Staging in an intercalation compound, with V₄, V₅, V₆, V₇, V₈, W and μ

Each gallery of an infinite layered host is empty or full, n = 0 or 1, and full galleries must be at least 4 apart. The energy is the sum over i of w = V₄nᵢ₋₄nᵢ + V₅nᵢ₋₅nᵢ + V₆nᵢ₋₆nᵢ + V₇nᵢ₋₇nᵢ + V₈nᵢ₋₈nᵢ + Wnᵢ₋₈nᵢ₋₄nᵢ − μnᵢ. Bound the least energy per gallery, E₀, over all sequences, for (V₄, V₅, V₆, V₇, V₈, W, μ) = (−2, 2, 1, −3, 1, 2, 5), (1, 2, 2, 5, −4, 2, 2), (3, −1, −2, 1, 1, 1, 4) and (−4, −1, 2, −3, 1, 2, 11).

A sequence is a walk v → v′ on 19 states, the last eight symbols, and w(x) is the cost of appending x, with × if that is forbidden. For any function u, u(v′) − u(v) telescopes, so E₀ ≥ min [w + u(v′) − u(v)] over all steps. Any cycle's mean cost is an upper bound, and the best u reaches the minimum mean cycle.

For (−2, 2, 1, −3, 1, 2, 5), no step is cheaper than appending 1 to 01000000, so E₀ ≥ −3 − 5 = −8. Let fₖ(v) = min [w + fₖ₋₁(v′)], with f₀ = 0, be the least cost of k steps from v.

v | w(0) | w(1) | f₁ | f₂ | f₃ | f₄ | f₅ | f₆ | f₇ | f₈ | f₉ | f₁₀
00000000 | 0 | −5 | −5 | −5 | −5 | −5 | −12 | −12 | −12 | −13 | −16 | −16
00000001 | 0 | × | 0 | 0 | 0 | −7 | −7 | −7 | −8 | −11 | −11 | −11
00000010 | 0 | × | 0 | 0 | −7 | −7 | −7 | −8 | −11 | −11 | −11 | −15
00000100 | 0 | × | 0 | −7 | −7 | −7 | −8 | −11 | −11 | −11 | −15 | −15
00001000 | 0 | −7 | −7 | −7 | −7 | −8 | −11 | −11 | −11 | −15 | −15 | −17
00010000 | 0 | −3 | −3 | −4 | −8 | −8 | −10 | −11 | −15 | −15 | −15 | −16
00010001 | 0 | × | 0 | 0 | 0 | −4 | −4 | −4 | −8 | −8 | −10 | −11
00100000 | 0 | −4 | −4 | −8 | −8 | −8 | −11 | −15 | −15 | −15 | −16 | −19
00100001 | 0 | × | 0 | 0 | 0 | −7 | −7 | −7 | −8 | −11 | −11 | −11
00100010 | 0 | × | 0 | 0 | −4 | −4 | −4 | −8 | −8 | −10 | −11 | −15
01000000 | 0 | −8 | −8 | −8 | −8 | −8 | −15 | −15 | −15 | −16 | −19 | −19
01000001 | 0 | × | 0 | 0 | 0 | −7 | −7 | −7 | −8 | −11 | −11 | −11
01000010 | 0 | × | 0 | 0 | −7 | −7 | −7 | −8 | −11 | −11 | −11 | −15
01000100 | 0 | × | 0 | −4 | −4 | −4 | −8 | −8 | −10 | −11 | −15 | −15
10000000 | 0 | −4 | −4 | −5 | −5 | −5 | −11 | −12 | −12 | −12 | −15 | −16
10000001 | 0 | × | 0 | 0 | 0 | −7 | −7 | −7 | −8 | −11 | −11 | −11
10000010 | 0 | × | 0 | 0 | −7 | −7 | −7 | −8 | −11 | −11 | −11 | −15
10000100 | 0 | × | 0 | −7 | −7 | −7 | −8 | −11 | −11 | −11 | −15 | −15
10001000 | 0 | −4 | −4 | −4 | −4 | −8 | −8 | −10 | −11 | −15 | −15 | −15

Cutting the walk into free pieces of k steps gives E₀ ≥ min fₖ/k = −8, −4, −8/3, −2, −3, −5/2, −15/7, −2, −19/9, −19/10. Karp's algorithm finds the cycle (00000010001), which gives E₀ ≤ −15/11, leaving gaps of 487%, 193%, 96%, 47%, 120%, 83%, 57%, 47%, 55%, 39%. Gaps are relative to the full range of the energy per gallery, from the minimum to the maximum mean cycle, 15/11. Take u = min [fₖ + (15/11)k] over k = 0 to 10. Then no excess Δ = w + u(v′) − u(v) + 15/11 is negative:

v | u | Δ(0) | Δ(1)
00000000 | −57/11 | 15/11 | 0
00000001 | −17/11 | 0 | ×
00000010 | −32/11 | 0 | ×
00000100 | −47/11 | 0 | ×
00001000 | −62/11 | 17/11 | 0
00010000 | −60/11 | 0 | 25/11
00010001 | 0 | 0 | ×
00100000 | −75/11 | 0 | 29/11
00100001 | −17/11 | 0 | ×
00100010 | −15/11 | 0 | ×
01000000 | −90/11 | 59/11 | 0
01000001 | −17/11 | 0 | ×
01000010 | −32/11 | 0 | ×
01000100 | −30/11 | 0 | ×
10000000 | −46/11 | 4/11 | 0
10000001 | −17/11 | 0 | ×
10000010 | −32/11 | 0 | ×
10000100 | −47/11 | 0 | ×
10001000 | −45/11 | 0 | 16/11

Δ vanishes along 00010001 → 00100010 → 01000100 → 10001000 → 00010000 → 00100000 → 01000000 → 10000001 → 00000010 → 00000100 → 00001000 → 00010001, which repeats (00000010001), with spacings 7 and 4, so E₀ = (V₄ + V₇ − 2μ)/11 = −15/11. No other cycle ties. A cheapest fault, …(00000010001) 0001 (00000010001)…, pays 16/11 on 10001000 → 00010001. Now vary μ alone. As E₀ is concave, certificates at the crossings and limits (not shown) prove the whole table.

a ground state | E₀ | range
(0) | 0 | μ ≤ −3
(0000001) | (−3 − μ)/7 | −3 ≤ μ ≤ −2/3
(00000010001) | (−5 − 2μ)/11 | −2/3 ≤ μ ≤ 31/3
(0001) | (1 − μ)/4 | μ ≥ 31/3

For (1, 2, 2, 5, −4, 2, 2), no step is cheaper than appending 1 to 10000000, so E₀ ≥ −4 − 2 = −6.

v | w(0) | w(1) | f₁ | f₂ | f₃ | f₄ | f₅ | f₆ | f₇
00000000 | 0 | −2 | −2 | −2 | −2 | −2 | −3 | −3 | −3
00000001 | 0 | × | 0 | 0 | 0 | −1 | −1 | −1 | −1
00000010 | 0 | × | 0 | 0 | −1 | −1 | −1 | −1 | −6
00000100 | 0 | × | 0 | −1 | −1 | −1 | −1 | −6 | −6
00001000 | 0 | −1 | −1 | −1 | −1 | −1 | −6 | −6 | −6
00010000 | 0 | 0 | 0 | 0 | 0 | −6 | −6 | −6 | −6
00010001 | 0 | × | 0 | 0 | 0 | −3 | −3 | −3 | −3
00100000 | 0 | 0 | 0 | 0 | −6 | −6 | −6 | −6 | −7
00100001 | 0 | × | 0 | 0 | 0 | −1 | −1 | −1 | −1
00100010 | 0 | × | 0 | 0 | −3 | −3 | −3 | −3 | −6
01000000 | 0 | 3 | 0 | −6 | −6 | −6 | −6 | −7 | −7
01000001 | 0 | × | 0 | 0 | 0 | −1 | −1 | −1 | −1
01000010 | 0 | × | 0 | 0 | −1 | −1 | −1 | −1 | −6
01000100 | 0 | × | 0 | −3 | −3 | −3 | −3 | −6 | −6
10000000 | 0 | −6 | −6 | −6 | −6 | −6 | −7 | −7 | −7
10000001 | 0 | × | 0 | 0 | 0 | −1 | −1 | −1 | −1
10000010 | 0 | × | 0 | 0 | −1 | −1 | −1 | −1 | −6
10000100 | 0 | × | 0 | −1 | −1 | −1 | −1 | −6 | −6
10001000 | 0 | −3 | −3 | −3 | −3 | −3 | −6 | −6 | −6

So E₀ ≥ min fₖ/k = −6, −3, −2, −3/2, −7/5, −7/6, −1. Karp's algorithm finds the cycle (0001), which gives E₀ ≤ −3/4, leaving gaps of 445%, 191%, 106%, 64%, 55%, 35%, 21%. Gaps are relative to the full range, 33/28. Take u = min [fₖ + (3/4)k] over k = 0 to 7. Then no excess Δ = w + u(v′) − u(v) + 3/4 is negative:

v | u | Δ(0) | Δ(1)
00000000 | −5/4 | 3/4 | 0
00000001 | 0 | 0 | ×
00000010 | −3/4 | 0 | ×
00000100 | −3/2 | 0 | ×
00001000 | −9/4 | 0 | 2
00010000 | −3 | 0 | 15/4
00010001 | 0 | 0 | ×
00100000 | −15/4 | 0 | 9/2
00100001 | 0 | 0 | ×
00100010 | −3/4 | 0 | ×
01000000 | −9/2 | 0 | 33/4
01000001 | 0 | 0 | ×
01000010 | −3/4 | 0 | ×
01000100 | −3/2 | 0 | ×
10000000 | −21/4 | 19/4 | 0
10000001 | 0 | 0 | ×
10000010 | −3/4 | 0 | ×
10000100 | −3/2 | 0 | ×
10001000 | −9/4 | 0 | 0

Δ vanishes along 00010001 → 00100010 → 01000100 → 10001000 → 00010001, which repeats (0001), which is stage 4, so E₀ = (V₄ + V₈ + W − μ)/4 = −3/4. The only other such cycle, (00000001), shares no state with it, so there is no residual entropy. Now vary V₈ alone.

a ground state | E₀ | range
(0001) | (1 + V₈)/4 | V₈ ≤ −4
(00000001) | (V₈ − 2)/8 | −4 ≤ V₈ ≤ 0
(000000010001) | (V₈ − 3)/12 | 0 ≤ V₈ ≤ 3/13
(0000000010001) | −3/13 | V₈ ≥ 3/13

For (3, −1, −2, 1, 1, 1, 4), no step is cheaper than appending 1 to 00100000, so E₀ ≥ −2 − 4 = −6.

v | w(0) | w(1) | f₁ | f₂ | f₃ | f₄
00000000 | 0 | −4 | −4 | −4 | −4 | −4
00000001 | 0 | × | 0 | 0 | 0 | −1
00000010 | 0 | × | 0 | 0 | −1 | −5
00000100 | 0 | × | 0 | −1 | −5 | −6
00001000 | 0 | −1 | −1 | −5 | −6 | −6
00010000 | 0 | −5 | −5 | −6 | −6 | −6
00010001 | 0 | × | 0 | 0 | 0 | 0
00100000 | 0 | −6 | −6 | −6 | −6 | −6
00100001 | 0 | × | 0 | 0 | 0 | −1
00100010 | 0 | × | 0 | 0 | 0 | −5
01000000 | 0 | −3 | −3 | −3 | −4 | −4
01000001 | 0 | × | 0 | 0 | 0 | −1
01000010 | 0 | × | 0 | 0 | −1 | −5
01000100 | 0 | × | 0 | 0 | −5 | −6
10000000 | 0 | −3 | −3 | −4 | −4 | −4
10000001 | 0 | × | 0 | 0 | 0 | −1
10000010 | 0 | × | 0 | 0 | −1 | −5
10000100 | 0 | × | 0 | −1 | −5 | −6
10001000 | 0 | 1 | 0 | −5 | −6 | −6

So E₀ ≥ min fₖ/k = −6, −3, −2, −3/2. Karp's algorithm finds the cycle (00001), which gives E₀ ≤ −1, leaving gaps of 400%, 160%, 80%, 40%. Gaps are relative to the full range, 5/4. Take u = min [fₖ + k] over k = 0 to 4. Then no excess Δ = w + u(v′) − u(v) + 1 is negative:

v | u | Δ(0) | Δ(1)
00000000 | −3 | 1 | 0
00000001 | 0 | 0 | ×
00000010 | −1 | 0 | ×
00000100 | −2 | 0 | ×
00001000 | −3 | 0 | 3
00010000 | −4 | 0 | 0
00010001 | 0 | 0 | ×
00100000 | −5 | 4 | 0
00100001 | 0 | 0 | ×
00100010 | −1 | 0 | ×
01000000 | −2 | 1 | 0
01000001 | 0 | 0 | ×
01000010 | −1 | 0 | ×
01000100 | −2 | 0 | ×
10000000 | −2 | 0 | 0
10000001 | 0 | 0 | ×
10000010 | −1 | 0 | ×
10000100 | −2 | 0 | ×
10001000 | −3 | 0 | 5

Δ vanishes along 00100001 → 01000010 → 10000100 → 00001000 → 00010000 → 00100001, which repeats (00001), which is stage 5, so E₀ = (V₅ − μ)/5 = −1. Other cycles, such as (000001), have no excess either. In all, 10 steps on 9 states lie on such cycles. The largest eigenvalue of their adjacency matrix is the root 1.1347 of x⁶ − x − 1, whose logarithm, 0.126, is the residual entropy per gallery. Now vary μ alone.

a ground state | E₀ | range
(0) | 0 | μ ≤ −2
(000001) | (−2 − μ)/6 | −2 ≤ μ ≤ 4
(00001) | (−1 − μ)/5 | 4 ≤ μ ≤ 19
(000010001) | (2 − 2μ)/9 | 19 ≤ μ ≤ 37
(0001) | (5 − μ)/4 | μ ≥ 37

For (−4, −1, 2, −3, 1, 2, 11), no step is cheaper than appending 1 to 00001000, so E₀ ≥ −4 − 11 = −15.

v | w(0) | w(1) | f₁ | f₂ | f₃ | f₄ | f₅ | f₆
00000000 | 0 | −11 | −11 | −11 | −11 | −11 | −26 | −26
00000001 | 0 | × | 0 | 0 | 0 | −15 | −15 | −15
00000010 | 0 | × | 0 | 0 | −15 | −15 | −15 | −15
00000100 | 0 | × | 0 | −15 | −15 | −15 | −15 | −27
00001000 | 0 | −15 | −15 | −15 | −15 | −15 | −27 | −27
00010000 | 0 | −12 | −12 | −12 | −14 | −14 | −27 | −27
00010001 | 0 | × | 0 | 0 | 0 | −12 | −12 | −12
00100000 | 0 | −9 | −9 | −14 | −14 | −14 | −24 | −29
00100001 | 0 | × | 0 | 0 | 0 | −15 | −15 | −15
00100010 | 0 | × | 0 | 0 | −12 | −12 | −12 | −14
01000000 | 0 | −14 | −14 | −14 | −14 | −14 | −29 | −29
01000001 | 0 | × | 0 | 0 | 0 | −15 | −15 | −15
01000010 | 0 | × | 0 | 0 | −15 | −15 | −15 | −15
01000100 | 0 | × | 0 | −12 | −12 | −12 | −14 | −24
10000000 | 0 | −10 | −10 | −11 | −11 | −11 | −25 | −26
10000001 | 0 | × | 0 | 0 | 0 | −15 | −15 | −15
10000010 | 0 | × | 0 | 0 | −15 | −15 | −15 | −15
10000100 | 0 | × | 0 | −15 | −15 | −15 | −15 | −27
10001000 | 0 | −12 | −12 | −12 | −12 | −14 | −24 | −27

So E₀ ≥ min fₖ/k = −15, −15/2, −5, −15/4, −29/5, −29/6. Karp's algorithm finds the cycle (0001), which gives E₀ ≤ −3, leaving gaps of 400%, 150%, 67%, 25%, 93%, 61%. Gaps are relative to the full range, 3. Take u = min [fₖ + 3k] over k = 0 to 6. Then no excess Δ = w + u(v′) − u(v) + 3 is negative:

v | u | Δ(0) | Δ(1)
00000000 | −11 | 3 | 0
00000001 | −3 | 0 | ×
00000010 | −6 | 0 | ×
00000100 | −9 | 0 | ×
00001000 | −12 | 3 | 0
00010000 | −12 | 4 | 0
00010001 | 0 | 0 | ×
00100000 | −11 | 0 | 2
00100001 | −3 | 0 | ×
00100010 | −3 | 0 | ×
01000000 | −14 | 7 | 0
01000001 | −3 | 0 | ×
01000010 | −6 | 0 | ×
01000100 | −6 | 0 | ×
10000000 | −10 | 2 | 0
10000001 | −3 | 0 | ×
10000010 | −6 | 0 | ×
10000100 | −9 | 0 | ×
10001000 | −9 | 0 | 0

Δ vanishes along 00010001 → 00100010 → 01000100 → 10001000 → 00010001, which repeats (0001), which is stage 4, so E₀ = (V₄ + V₈ + W − μ)/4 = −3. Other cycles, such as (000010001), have no excess either. In all, 10 steps on 9 states lie on such cycles. The largest eigenvalue of their adjacency matrix is the root 1.1193 of x⁹ − x⁵ − 1, whose logarithm, 0.113, is the residual entropy per gallery. Now vary μ alone.

a ground state | E₀ | range
(0) | 0 | μ ≤ −7/2
(00000010001) | (−7 − 2μ)/11 | −7/2 ≤ μ ≤ 2
(000010001) | (−5 − 2μ)/9 | 2 ≤ μ ≤ 11
(0001) | (−1 − μ)/4 | μ ≥ 11